Bounds on the magnetization curve of the spin-1/2 Heisenberg antiferromagnet on the square-kagome lattice, J = (1, 1)

Spins 1/2 sit on the infinite square-kagome lattice (corner-sharing triangles around squares and octagons). Its 2D cell has six sites (A1, A2, B1 to B4), and B2(0,1) is B2 shifted by (0,1) cells. Each cell's twelve bonds form two symmetry classes:
class 1, J₁ = 1: A1–B1, A1–B2(0,1), A1–B3, A1–B4(0,1), A2–B1(−1,0), A2–B2(−1,0), A2–B3, A2–B4 (making a connected net)
class 2, J₂ = 1: B1–B2, B1–B3, B2–B4, B3–B4 (making squares)
H = Σ J Sᵢ·Sⱼ − h Σ Sᶻᵢ counts each bond once, with ħ = 1. Bound the ground-state energy per site e at every h ≥ 0, and the field h* at which all spins become polarized.

Decimal bounds and ranges are rounded outwards (lower ends down, upper ends up). Gaps and the trial energy's size come from the rounded bounds.

Let c₁, c₂ be the mean of ⟨S·S⟩ over each class, and m that of ⟨Sᶻ⟩, which by site letter is m = (1/3)m(A) + (2/3)m(B). Then e = (4/3)c₁ + (2/3)c₂ − hm. A piece with total spin T has Tᶻ ≤ T, so any rising line under its levels, plotted against T, is an operator inequality in Tᶻ. Averaged over the piece's symmetry copies, it holds for these means in any state. S₁, S₂, … are a piece's spins as listed, and a sum of spins shares its letter with its quantum number.

The bond A1–B1 has levels −3/4, 1/4 at T = 0, 1, so c₁ ≥ max[−3/4, m(A) + m(B) − 3/4].
The bond B1–B2 likewise gives c₂ ≥ max[−3/4, 2m(B) − 3/4].
(a) On the triangle {A1, B1, B3}, T = S₁+S₂+S₃ gives S₁·S₂ + S₁·S₃ + S₂·S₃ = (1/2)T(T+1) − 9/8. Its lowest level for each T is −3/4, 3/4 at T = 1/2, 3/2, and Tᶻ averages to m(A) + 2m(B). So
  2c₁ + c₂ ≥ max[−3/4, (3/2)m(A) + 3m(B) − 3/2].

Minimizing e under these, with c₁ ≤ 1/4, c₂ ≤ 1/4, |m(A)| ≤ 1/2 and |m(B)| ≤ 1/2, gives a broken line:
h | optimal c₁, c₂ | optimal m(A), m(B) | e ≥
0 to 3 | 0, −3/4 | 1/2, 0 | −1/2 − (1/6)h
above 3 | 1/4, 1/4 | 1/2, 1/2 | 1/2 − (1/2)h
As e is concave in h, and its slope is at least −1/2, only the corners need proof, each by a positive combination of the inequalities:
  h = 0: e = (2/3)(2c₁ + c₂) ≥ −1/2
  h = 3: e = (1/3)(4c₁ + 2c₂ − 3m(A) − 6m(B)) ≥ −1

Trial states give upper bounds. In the cone state the spins have azimuth 0° at A1, 0° at A2, 120° at B1, 240° at B2, 240° at B3, 120° at B4 in every cell, and one polar angle θ. So e ≤ −(1/4) sin²θ + (1/2) cos²θ − (1/2)h cos θ, which is least at cos θ = (1/3)h, up to 1.
State 1 has each class-2 square at its lowest level with T = Tᶻ = 0, and the other spins up: c₁ = 0, c₂ = −1/2 and m = 1/6, so e ≤ −1/3 − (1/6)h.
State 2 has each class-2 square at its lowest level with T = Tᶻ = 1, shared equally by its sites, and the other spins up: c₁ = 1/8, c₂ = −1/4 and m = 1/3, so e ≤ −(1/3)h.
State 3 has all spins up: c₁ = 1/4, c₂ = 1/4 and m = 1/2, so e ≤ 1/2 − (1/2)h.

The pieces are added one at a time below. Gaps are relative to 0.333, the size of the trial energy at h = 0. The last column is what the inequalities allow once e is at most the trial energy, before that is rounded.
h | e ≥ from bonds | with (a) | e ≤ | gap | m over its saturated value
0 | −1.500 | −0.500 | −0.333 (state 1) | 50% | ≤ 0.45
0.5 | −1.500 | −0.584 | −0.416 (state 1) | 50% | ≤ 0.47
1 | −1.500 | −0.667 | −0.500 (state 1) | 50% | ≤ 0.50
1.5 | −1.500 | −0.750 | −0.583 (state 1) | 50% | 0.11 to 0.56
2 | −1.500 | −0.834 | −0.666 (state 1) | 50% | 0.16 to 0.67
2.5 | −1.500 | −0.917 | −0.833 (state 2) | 25% | 0.26 to 0.67

Above h = 3 the lower bound equals the polarized state's energy, so h* ≤ 3. The cone is lower than that state up to h = 3. So h* = 3 exactly.